Klein–Gordon levels of a spinless particle in a Woods–Saxon well, from both sides

In the continuum in two dimensions (ħ = c = 1, unit mass), (E − V)²ψ = (1 − ∇²)ψ with V = −1.2/(1 + e^(r − 6)). Bound the lowest positive E for |m| = 2, |m| = 3 and |m| = 4. Errors are relative to the binding energy 1 − E.

Bounds are rounded outwards (lower ones down, upper ones up). Errors come from the printed numbers.

In each sector, and for any φ(r), completing a square gives 1 − ∇² ≥ M = 1 + φ′ + (2|m| + 1)φ/r − φ². A solution needs (E − V)² ≥ M somewhere, and V ≤ 0, so E ≥ inf L with L = V + √M. From above, a trial energy E < 1 is at or above the level once ⟨(E − V)²⟩ ≥ 1 + ⟨p²⟩ in some state, so any reduced radial function u gives E ≤ ⟨V⟩ + √(1 + ⟨p²⟩ − ⟨V²⟩ + ⟨V⟩²). From a simple start, and with coefficients from convex optimization, each step adds the term that does best and can be rounded and proved in interval arithmetic, with near ties going to the shorter formula. A few of the others, picked by rank, are compared with it, using unrounded and uncertified optima. The tables give L at a few radii, the lower bound's error, and the time to round and prove it. Errors are measured from the middle of a validated node count's interval.

Take |m| = 2.
1. With φ = 0.7, M = 3.5/r + 0.51 and L ≥ 0.115, tightest at r ≈ 3.7.
2. Adding r/(100 + r²) removes 57% of the error. That gain would be 83% as large with r e^(−0.1r) and 25% with e^(−0.1r). The constant drops out. With φ = 22r/(100 + r²), M = 1 + 132/(100 + r²) − 528r²/(100 + r²)² and L ≥ 0.171, tightest at r ≈ 4.0.
3. Adding r/√(4 + r²) removes 31% of the error. That gain would be 90% as large with r/(25 + r²) and under 1% with e^(−r). With φ = 30r/(100 + r²) − 0.29r/√(4 + r²), M = 1 − 1.74/√(4 + r²) − 0.0841r²/(4 + r²) + 180/(100 + r²) + 0.29r²/(4 + r²)^(3/2) + 17.4r²/((100 + r²)√(4 + r²)) − 960r²/(100 + r²)² and L ≥ 0.184, tightest at r ≈ 4.1.
4. Adding e^(−0.2r) removes 45% of the error. That gain would be 99% as large with 1/(5 + r) and 84% with r/(0.2 + r). With φ = 43r/(100 + r²) − 0.98r/√(4 + r²) + 0.31e^(−0.2r), φ′ + 5φ/r = 172(150 + r²)/(100 + r²)² − 0.98(24 + 5r²)/(4 + r²)^(3/2) + 0.062(25/r − 1)e^(−0.2r) and L ≥ 0.197, tightest at r ≈ 4.0.
A node count gives 0.213058 < E < 0.213059.
step | L(1) | L(2.6) | L(3.6) | L(4.7) | L(6) | error | time
1 | 0.811 | 0.201 | 0.117 | 0.177 | 0.446 | 12% | 30 ms
2 | 0.310 | 0.226 | 0.177 | 0.197 | 0.371 | 5.3% | 70 ms
3 | 0.221 | 0.226 | 0.192 | 0.199 | 0.335 | 3.7% | 0.1 s
4 | 0.279 | 0.207 | 0.199 | 0.213 | 0.335 | 2.0% | 0.3 s
u = r^(5/2) e^(−0.78r) has ⟨p²⟩ = 0.6084, ⟨V⟩ ≈ −0.9906 and ⟨V²⟩ ≈ 1.0448, so the root is about 1.2429 and E ≤ 0.253 (5.1%). u = r^(5/2) e^(−0.0987r²) has ⟨p²⟩ = 0.5922, ⟨V⟩ ≈ −1.038382 and ⟨V²⟩ ≈ 1.102953, so the root is about 1.251992 and E ≤ 0.21361 (0.070%). The Schrödinger level, near 0.2557 with its rest mass, is too high by about 5.4%.

Take |m| = 3.
1. With φ = 0.9, M = 6.3/r + 0.19 and L ≥ 0.269, tightest at r ≈ 4.1.
2. Adding r e^(−r) removes 39% of the error. That gain would be 59% as large with e^(−0.5r). With φ = 0.95 − 2r e^(−r), M = 6.65/r + 0.0975 − 16e^(−r) + 5.8r e^(−r) − 4r²e^(−2r) and L ≥ 0.308, tightest at r ≈ 4.2 and ∞.
A node count gives 0.368975 < E < 0.368976.
step | L(2) | L(3) | L(4) | L(5) | L(7) | error | time
1 | 0.649 | 0.370 | 0.272 | 0.327 | 0.721 | 16% | 30 ms
2 | 0.413 | 0.372 | 0.311 | 0.352 | 0.712 | 9.7% | 80 ms
u = r^(7/2) e^(−0.93r) has ⟨p²⟩ = 0.8649, ⟨V⟩ ≈ −0.9326 and ⟨V²⟩ ≈ 0.9436, so the root is about 1.3383 and E ≤ 0.406 (5.9%). u = r^(7/2) e^(−0.108r²) has ⟨p²⟩ = 0.864, ⟨V⟩ ≈ −0.983815 and ⟨V²⟩ ≈ 1.000390, so the root is about 1.353330 and E ≤ 0.36952 (0.086%).

Take |m| = 4.
1. With φ = 0.9, M = 8.1/r + 0.19 and L ≥ 0.425, tightest at r ≈ 4.3.
2. Adding r/(100 + r²) removes 54% of the error. That gain would be 91% as large with r e^(−0.1r). The constant drops out. With φ = 26r/(100 + r²), M = 1 + 260/(100 + r²) − 728r²/(100 + r²)² and L ≥ 0.48, tightest at r ≈ 4.3.
A node count gives 0.527569 < E < 0.527570.
step | L(2) | L(3.4) | L(4.3) | L(5.4) | L(7) | error | time
1 | 0.881 | 0.487 | 0.425 | 0.525 | 0.838 | 22% | 30 ms
2 | 0.619 | 0.512 | 0.481 | 0.544 | 0.744 | 10% | 80 ms
u = r^(9/2) e^(−1.1r) has ⟨p²⟩ = 1.21, ⟨V⟩ ≈ −0.8994 and ⟨V²⟩ ≈ 0.8838, so the root is about 1.4612 and E ≤ 0.562 (7.3%). u = r^(9/2) e^(−0.117r²) has ⟨p²⟩ = 1.17, ⟨V⟩ ≈ −0.931717 and ⟨V²⟩ ≈ 0.906773, so the root is about 1.459905 and E ≤ 0.52819 (0.13%).

Without the node counts, the best bounds above put the steps from one of these levels to the next between 0.094 and 0.173, and between 0.11 and 0.23.